Gap of an XYZ ferromagnet at its factorizing field on the ruby lattice 3.4.6.4

Spins ½ sit on the ruby lattice 3.4.6.4 (each site has 2 hexagon bonds and 2 triangle bonds). H sums a term h over the bonds: P + (3/2)Q on hexagon bonds and (1/2)P + (3/4)Q on triangle bonds, where P projects on 3|↑↑⟩ − 4|↓↓⟩ and Q on the singlet. Bound the least nonzero level Δ in the limit of large tori.

All bounds are rounded outwards (lower ones down, upper ones up). The percentage width comes from the printed bounds.

In Pauli matrices, h = 5/8 − (123/200)XX′ − (27/200)YY′ − (1/8)ZZ′ − (7/100)(Z + Z′) on hexagon bonds and h = 5/16 − (123/400)XX′ − (27/400)YY′ − (1/16)ZZ′ − (7/200)(Z + Z′) on triangle bonds. The two uniform products of |↑⟩ ± (√3/2)|↓⟩ have zero energy, and overlap by 1/7 per site.

Upper bounds. Call one ground state's spin 0 and the orthogonal spin 1. Then h on hexagon bonds gives 01 the energy 123/100 and 11 the energy 1/25, with amplitude −27/100 for 01 ↔ 10 and −2√3/25 for 01 ↔ 11; h on triangle bonds gives 01 the energy 123/200 and 11 the energy 1/50, with amplitude −27/200 for 01 ↔ 10 and −√3/25 for 01 ↔ 11. Waves of a few flips become orthogonal to both ground states on large tori. One flip spread evenly over all sites costs 2 × 24/25 + 2 × 12/25 = 72/25. The normalized uniform waves of one flip, two on hexagon bonds and two on triangle bonds have the matrix [[72/25,−4√3/25,−2√3/25], [−4√3/25,124/25,0], [−2√3/25,0,59/10]], whose lowest level gives Δ ≤ 2.84. Bloch waves of all configurations within 1 move of one flip (18 per cell, 0.03 s) give 2.84, and 98.1% of the best one's weight is on single flips. Allowing up to 4 moves gains nothing in the first 3 digits.

Lower bounds come from H² ≥ γH. In H², products of disjoint bonds are ≥ 0, and adjacent ones obey {h,h′} ≥ −c(h + h′), with c set by the worse parity sector of three spins:
hexagon then hexagon, on ↓↑↑, ↑↓↑, ↑↑↓, ↓↓↓: h + h′ = [[111,−75,0,−48], [−75,150,−75,0], [0,−75,111,−48], [−48,0,−48,128]]/100, {h,h′} = [[5400,−8325,7929,−6672], [−8325,11250,−8325,7200], [7929,−8325,5400,−6672], [−6672,7200,−6672,8192]]/10000, c = 0.2278 ≤ 0.228
hexagon then triangle, on ↓↑↑, ↑↓↑, ↑↑↓, ↓↓↓: h + h′ = [[186,−150,0,−48], [−150,225,−75,0], [0,−75,147,−96], [−48,0,−96,192]]/200, {h,h′} = [[5400,−8325,7929,−6672], [−8325,11250,−8325,7200], [7929,−8325,5400,−6672], [−6672,7200,−6672,8192]]/20000, c = 0.16202 ≤ 0.163
triangle then triangle, on ↓↑↑, ↑↓↑, ↑↑↓, ↓↓↓: h + h′ = [[111,−75,0,−48], [−75,150,−75,0], [0,−75,111,−48], [−48,0,−48,128]]/200, {h,h′} = [[5400,−8325,7929,−6672], [−8325,11250,−8325,7200], [7929,−8325,5400,−6672], [−6672,7200,−6672,8192]]/40000, c = 0.1139 ≤ 0.114
Also h ≤ h² ≤ (3/2)h on hexagon bonds and (1/2)h ≤ h² ≤ (3/4)h on triangle bonds. So the weakest bonds, the triangle ones, are left with γ = 1/2 − 4 × 0.163 − 2 × 0.114 ≈ −0.38, which proves nothing.

Knabe's argument squares the star of bonds at each site, which counts each adjacent pair once and each h² twice. The star of 4 has gap ≥ 0.596. Then the weakest bonds, the hexagon ones, are left with γ = 0.596 + 0.596 − 3/2 ≈ −0.31, which proves nothing.
The triangles of bonds have gap 43/50. Square each instead, correct the count of h², and pay c for the adjacent pairs left over. Then the weakest bonds, the hexagon ones, are left with γ = 1 − 4 × 0.163 − 2 × 0.228 ≈ −0.11, which proves nothing.

A semidefinite program instead splits H² − γH, sharing out its nearby products and each P and Q among clusters so that every cluster's operator is ≥ 0:
clusters added | shapes so far | unknown weights | Δ ≥ | seconds
three connected sites | 4 | 12 | 0.380 | 0.03
a site with its neighbours and all their mutual bonds | 5 | 24 | 1.05 | 0.05
loops of 3, 4 and 6 sites | 7 | 36 | 1.66 | 0.1
all connected sets of 4 | 16 | 113 | 1.67 | 0.3
all connected sets of 5 | 42 | 484 | 2.46 | 0.9
Without the products of disjoint bonds, the last row would give 1.04.

So 2.46 ≤ Δ ≤ 2.84, a width of 13% of the upper bound.